Quantum bond vibrations in a C₁₂H₁₂ skeleton with one six-membered ring

In a Su–Schrieffer–Heeger model without Coulomb terms, 12 π electrons in all, each of spin ½, move on 12 carbon atoms, bonded along 1–2–3–4–5–6–7–8–3, 4–9–10–11–12. The one-electron matrix h has −t on each of the 12 bonds, and each t is the coordinate of its own untruncated oscillator, with the potential (t − 1)²/κ and the quantum ω. In units of an unstrained bond's hopping, κ = 0.6 and ω = 0.2. Enclose the ground energy E, counted from the free oscillators' zero-point energy.

Bounds are rounded outwards (lower ones down, upper ones up), and both terms of a bond's energy are rounded so as to lower it. The tables' gaps come from the printed numbers.

At t = 1, det(x + h) = (x² − 2)(x¹⁰ − 10x⁸ + 32x⁶ − 39x⁴ + 17x² − 2). The occupied Hückel levels are −2.258, −1.669, −1.414, −1.173, −0.744, −0.430, which before rounding give −15.377. A Lewis structure that doubles 1–2, 3–8, 4–5, 6–7, 9–10, 11–12, at t = 1.6, gives E ≤ −6·2.6 = −15.6.

At any geometry the electrons' energy is at least −tr|X|, with X = h − μ, and tr|X| ≤ tr(A + XA⁻¹X)/2 for every matrix A > 0. That is quadratic in the t's, so H lies above a set of softened harmonic oscillators. For μ = 0 and a diagonal A, each atom adds −A/2. A bond gains −ct², with c the mean of 1/A on its two atoms, and its ground energy is −c/(1 − κc) + (ω/2)(√(1 − κc) − 1).
A = 2, as in McClelland's bound, gives E ≥ −12·1 − 12(0.7143 + 0.0164) = −20.7684. Better, take A = 1.5 on the two atoms with one bond, 2 on the eight atoms with two bonds and 2.4 on the two atoms with three bonds:
two bonds of type 1–2: c = 7/12, 1 − κc = 13/20, energy −0.8975 − 0.0194
five bonds of type 2–2: c = 1/2, 1 − κc = 7/10, energy −0.7143 − 0.0164
four bonds of type 2–3: c = 11/24, 1 − κc = 29/40, energy −0.6322 − 0.0149
one bond of type 3–3: c = 5/12, 1 − κc = 3/4, energy −0.5556 − 0.0134
So E ≥ −(2·1.5 + 8·2 + 2·2.4)/2 − 2·0.9169 − 5·0.7307 − 4·0.6471 − 1·0.569 = −20.5447.

From above, relaxing the bonds to t = 1 + κp, with p the bond order, moves the levels to −3.05, −2.33, −1.98, −1.63, −1.13, −0.74, at an elastic cost of 3.189. From the unrounded levels, that determinant gives E ≤ −18.530, and mixing in states with one phonon and one electron–hole pair gives E ≤ −18.588 (30 ms). The unrounded levels' HOMO–LUMO gap goes from 0.860 to 1.489. The tables give upper minus lower bound relative to the upper bound's gain over Hückel, here 3.211. The choice A = |X|, with μ at the Fermi level, makes the inequality exact at one geometry. At the relaxed one its diagonal is 1.45, 1.89, 2.08, 2.11, 1.81, 1.85, 1.84, 1.82, 1.77, 1.78, 1.91, 1.42. The first two rows are worked above, and each later bound is a separate certificate with a full matrix A.
A | E ≥ | gap
a number | −20.7684 | 68%
by number of bonds | −20.5447 | 61%
|X| with every t ≈ 1.38 | −19.022 | 14%
|X| at the relaxed geometry | −18.804 | 6.7%
optimized (10 ms) | −18.800 | 6.6%

At the relaxed geometry the comparison potential touches the true one and is convex, so for classical nuclei that geometry is the global minimum (to 10⁻⁶ in energy). The optimized A leaves frequencies of 0.68, 0.71, 0.72, 0.73, 0.76, 0.78, 0.78, 0.81, 0.83, 0.84, 0.85, 0.86 times ω. Against the determinant it loses 0.270, 1.4% of that in the potential's minimum and 98.6% in zero-point energy, while the phonon admixture gains 0.058. Uncertified:
bonds | Hückel p | relaxed t | mean t in the lower bound
1–2 | 0.90 | 1.56 | 1.55
2–3 | 0.42 | 1.22 | 1.22
3–4 | 0.55 | 1.35 | 1.33
3–8 | 0.62 | 1.38 | 1.37
4–5 | 0.60 | 1.37 | 1.36
4–9 | 0.45 | 1.23 | 1.24
5–6 | 0.68 | 1.41 | 1.40
6–7 | 0.64 | 1.39 | 1.38
7–8 | 0.67 | 1.40 | 1.40
9–10 | 0.79 | 1.51 | 1.49
10–11 | 0.48 | 1.24 | 1.25
11–12 | 0.87 | 1.55 | 1.54

one change | range of relaxed t | E ≥, relaxed A | E ≥, optimized A | E ≤ | gap
ω = 0.03 | as above | −18.572 | −18.572 | −18.539 | 1.0%
ω = 0.3 | as above | −18.940 | −18.932 | −18.613 | 9.9%
ω = 0.5 | as above | −19.213 | −19.190 | −18.659 | 16%
ω = 1 | as above | −19.896 | −19.810 | −18.753 | 31%
κ = 0.1 | 1.04 to 1.09 | −15.955 | −15.954 | −15.910 | 8.3%
κ = 0.2 | 1.08 to 1.18 | −16.529 | −16.528 | −16.443 | 8.0%
κ = 0.3 | 1.12 to 1.28 | −17.100 | −17.098 | −16.978 | 7.5%
κ = 1.2 | 1.37 to 2.14 | −22.191 | −22.184 | −21.836 | 5.4%
κ = 1.5 | 1.43 to 2.43 | −23.883 | −23.875 | −23.474 | 5.0%